Proving the ground-state spin of a seven-site cluster with 11 bonds as the repulsion varies

The seven sites have one orbital each, and the 11 bonds are 1–2–3–4–5–6, 1–3, 1–5, 1–6, 3–7, 4–7 and 5–7. The Hamiltonian is H = −t Σ hᵢⱼ + U Σ nᵢ↑nᵢ↓, where hᵢⱼ = Σσ (c†ᵢσ cⱼσ + h.c.) hops along a bond. Here t = 1, so energies are in units of t.

E(S) is the finite model's lowest energy with four electrons and total spin S. Which spin is lowest at each point of 0.5 ≤ U ≤ 3?

Lower bounds are rounded down, intervals where the spin is proved are rounded inwards, and those that contain a crossing outwards. Percentages come from the printed intervals.

The one-electron levels are −3.301, −1.232, −1, 1 (twice), 1.353 and 2.180, so four free electrons close a shell below a gap of 0.232. Values on a grid prove nothing in between, but each E is a minimum of functions linear in U, and so is concave. It therefore lies above the chord through any two lower bounds, between their points, and below the straight line ⟨H(U)⟩ of any one trial state, whose slope is that state's number of doubly occupied sites. The lower bounds below come from verified Cholesky factorizations (the numbers of multiplets are 196 for S = 0 and 210 for S = 1; 0.1 s in all), and the lines from the lowest state at each point, rounded upwards.

U | E(0) ≥ | line above E(0) | E(1) ≥ | line above E(1) | other spins ≥
0.5 | −8.7665 | −9.0473 + 0.562U | −8.6300 | −8.8256 + 0.3915U | −4.5334
1.5 | −8.2733 | −8.9185 + 0.4303U | −8.2715 | −8.7617 + 0.3269U | −4.5334
2 | −8.0718 | −8.8261 + 0.3773U | −8.1154 | −8.7111 + 0.2979U | −4.5334
3 | −7.7388 | −8.6184 + 0.2933U | −7.8439 | −8.5844 + 0.2469U | −4.5334

The lines above E(1) from U = 2 and 3 meet at U ≈ 2.4843, at a height of −7.9710. The nearest rival chord, under E(0), is at −7.9105 there and clears both ends too, so S = 1 on that whole interval. Between U = 1.5 and 2, the chord under E(1) minus the line −8.9185 + 0.4303U above E(0) goes from 0.00155 to −0.0575, which gives S = 0 from 1.5 up to 1.513. Between U = 2 and 1.5, the chord under E(0) minus the line −8.7111 + 0.2979U above E(1) goes from 0.0435 to −0.00905, which gives S = 1 from 2 down to 1.587. The points were chosen one at a time, each near the middle of a long stretch that was still open. Using every interval's chords and the lines from its two ends, they decide this much:

point added | proved | share of the range left open
0.5 and 3 | S = 0 on (0.5, 1.05); S = 1 on (2.37, 3) | 53%
2 | S = 0 on (0.5, 1.12); S = 1 on (1.74, 3) | 25%
1.5 | S = 0 on (0.5, 1.513); S = 1 on (1.526, 3) | 0.52%

The singlet and the triplet cross somewhere in 1.513 ≤ U ≤ 1.526. At U = 1.5 their lines' slopes are 0.4303 and 0.3269, so raising U favours the triplet.